The spectral gap from a supersymmetric partner

(a) On the line let W = x³ + x² + x/4 and H₋ = −d²/dx² + W² − W′. Bound the gap Δ above its ground state.
(b) As in (a), with W = x³ + x² + x.
(c) As in (a), with W = x³ + x² + 3x.

Bounds are rounded outwards (lower ones down, upper ones up). Percentages come from the rounded numbers as printed.

(a) With Q = d/dx + W, H₋ = Q†Q annihilates the normalizable exp(−∫W). QQ† has the same spectrum without that zero, so Δ is the lowest level of H = QQ† = −d²/dx² + V, with V = W² + W′. Here V = x⁶ + 2x⁵ + 3x⁴/2 + x³/2 + 49x²/16 + 2x + 1/4.

The Bakry–Émery bound Δ ≥ inf 2W′ says nothing, as 2W′ = 6x² + 4x + 1/2 gets down to about −0.17.

For real w(x), integrating ‖ψ′ + wψ‖² by parts gives H = A†A + U, with A = d/dx + w and U = V + w′ − w². As A†A ≥ 0, Δ ≥ inf U, and a number lies under U if the difference can be written with no negative term.

With w = ax, U = x⁶ + 2x⁵ + 3x⁴/2 + x³/2 + (49/16 − a²)x² + 2x + a + 1/4, and inf U is largest near a = 1.20. For w = x,
  w′ = 1 and w² = x²
  U = x⁶ + 2x⁵ + 3x⁴/2 + x³/2 + 33x²/16 + 2x + 5/4
  U − 3/4 = (x + 1/2)²[x²(x + 1/2)² + 2] ≥ 0
so Δ ≥ 3/4 = 0.75.

With w = bx + a, U = x⁶ + 2x⁵ + 3x⁴/2 + x³/2 + (49/16 − b²)x² + (2 − 2ab)x − a² + b + 1/4, and inf U is largest near a = 0.591 and b = 1.78. For w = 9x/5 + 3/5,
  w′ = 9/5 and w² = 81x²/25 + 54x/25 + 9/25
  U = x⁶ + 2x⁵ + 3x⁴/2 + x³/2 − 71x²/400 − 4x/25 + 169/100
  U − 49/30 = x⁴(x + 1)² + (1/2)(x² + x/2 − 1/3)² + (1/100)(x + 1/3)² + x²/48 ≥ 0
so Δ ≥ 49/30 > 1.633.

No orthogonality is needed for an upper bound on the partner. Take ψ = φ = e^(−9(x + 1/3)²/8), so that ψ′/φ = −9x/4 − 3/4. Averaging over the normalized φ², x is Gaussian with mean −1/3 and variance 2/9, so ⟨x⟩ = −1/3, ⟨x²⟩ = 1/3, ⟨x³⟩ = −7/27, ⟨x⁴⟩ = 25/81, ⟨x⁵⟩ = −1/3 and ⟨x⁶⟩ = 331/729. Then
  kinetic = ⟨81x²/16 + 27x/8 + 9/16⟩ = 27/16 − 9/8 + 9/16 = 9/8
  potential = ⟨x⁶ + 2x⁵ + 3x⁴/2 + x³/2 + 49x²/16 + 2x + 1/4⟩ = 331/729 − 2/3 + 25/54 − 7/54 + 49/48 − 2/3 + 1/4 = 8455/11664
and Δ ≤ 9/8 + 8455/11664 = 21577/11664 < 1.850.

So 1.633 ≤ Δ ≤ 1.850, a gap of 12% of Δ itself. Numerically (uncertified) Δ ≈ 1.8294. On the same scale the lower bounds 0.750 and 1.633 miss it by 59% and 11%, and the upper by 1.1%.

(b) Here V = x⁶ + 2x⁵ + 3x⁴ + 2x³ + 4x² + 2x + 1.

As H = H₋ + 2W′ and
  2W′ − 4/3 = 6x² + 4x + 2/3 = 6(x + 1/3)² ≥ 0
the Bakry–Émery bound is Δ ≥ 4/3 > 1.333.

With w = ax, U = x⁶ + 2x⁵ + 3x⁴ + 2x³ + (4 − a²)x² + 2x + a + 1, and inf U is largest near a = 1.41. For w = 3x/2,
  w′ = 3/2 and w² = 9x²/4
  U = x⁶ + 2x⁵ + 3x⁴ + 2x³ + 7x²/4 + 2x + 5/2
  U − 17/10 = x⁶ + 2x⁵ + 3x⁴ + 2x³ + 7x²/4 + 2x + 4/5 = x⁴(x + 1)² + 2x²(x + 1/2)² + (5/4)(x + 4/5)² ≥ 0
so Δ ≥ 17/10 = 1.7.

With w = bx + a, U = x⁶ + 2x⁵ + 3x⁴ + 2x³ + (4 − b²)x² + (2 − 2ab)x − a² + b + 1, and inf U is largest near a = 0.571 and b = 2.06. For w = 2x + 9/16,
  w′ = 2 and w² = 4x² + 9x/4 + 81/256
  U = x⁶ + 2x⁵ + 3x⁴ + 2x³ − x/4 + 687/256
  U − 53/20 = x⁶ + 2x⁵ + 3x⁴ + 2x³ − x/4 + 43/1280 = x⁴(x + 1)² + 2(x² + x/2 − 1/8)² + 3/1280 ≥ 0
so Δ ≥ 53/20 = 2.65.

Take ψ = φ = e^(−4(x + 1/4)²/3), so that ψ′/φ = −8x/3 − 2/3. Averaging over the normalized φ², x is Gaussian with mean −1/4 and variance 3/16, so ⟨x⟩ = −1/4, ⟨x²⟩ = 1/4, ⟨x³⟩ = −5/32, ⟨x⁴⟩ = 23/128, ⟨x⁵⟩ = −83/512 and ⟨x⁶⟩ = 107/512. Then
  kinetic = ⟨64x²/9 + 32x/9 + 4/9⟩ = 16/9 − 8/9 + 4/9 = 4/3
  potential = ⟨x⁶ + 2x⁵ + 3x⁴ + 2x³ + 4x² + 2x + 1⟩ = 107/512 − 83/256 + 69/128 − 5/16 + 1 − 1/2 + 1 = 825/512
and Δ ≤ 4/3 + 825/512 = 4523/1536 < 2.945.

So 2.650 ≤ Δ ≤ 2.945, a gap of 10% of Δ itself. Numerically (uncertified) Δ ≈ 2.9153. On the same scale the lower bounds 1.333, 1.700 and 2.650 miss it by 54%, 42% and 9.1%, and the upper by 1.0%.

(c) Here V = x⁶ + 2x⁵ + 7x⁴ + 6x³ + 12x² + 2x + 3.

As H = H₋ + 2W′ and
  2W′ − 16/3 = 6x² + 4x + 2/3 = 6(x + 1/3)² ≥ 0
the Bakry–Émery bound is Δ ≥ 16/3 > 5.333.

With w = bx + a, U = x⁶ + 2x⁵ + 7x⁴ + 6x³ + (12 − b²)x² + (2 − 2ab)x − a² + b + 3, and inf U is largest near a = 0.380 and b = 3.43. For w = 27x/8 + 3/8,
  w′ = 27/8 and w² = 729x²/64 + 81x/32 + 9/64
  U = x⁶ + 2x⁵ + 7x⁴ + 6x³ + 39x²/64 − 17x/32 + 399/64
  U − 99/16 = x⁴(x + 1)² + 6(x² + x/2 − 1/12)² + (7/64)(x − 1/7)² + 1/336 ≥ 0
so Δ ≥ 99/16 > 6.187.

Take ψ = (1 − x/2)φ with φ = e^(−15x²/8), so that ψ′/φ = 15x²/8 − 15x/4 − 1/2. Averaging over the normalized φ², x is Gaussian with mean 0 and variance 2/15, so ⟨x⟩ = 0, ⟨x²⟩ = 2/15, ⟨x³⟩ = 0, ⟨x⁴⟩ = 4/75, ⟨x⁵⟩ = 0, ⟨x⁶⟩ = 8/225, ⟨x⁷⟩ = 0 and ⟨x⁸⟩ = 112/3375. Then
  norm = ⟨x²/4 − x + 1⟩ = 1/30 + 1 = 31/30
  kinetic = ⟨225x⁴/64 − 225x³/16 + 195x²/16 + 15x/4 + 1/4⟩ = 3/16 + 13/8 + 1/4 = 33/16
  potential = ⟨x⁸/4 − x⁷/2 + 3x⁶/4 − 7x⁵/2 + 4x⁴ − 11x³/2 + 43x²/4 − x + 3⟩ = 28/3375 + 2/75 + 16/75 + 43/30 + 3 = 31601/6750
and Δ ≤ (33/16 + 31601/6750)/(31/30) < 6.527.

So 6.187 ≤ Δ ≤ 6.527, a gap of 5.2% of Δ itself. Numerically (uncertified) Δ ≈ 6.5129. On the same scale the lower bounds 5.333 and 6.187 miss it by 18% and 5.0%, and the upper by 0.22%.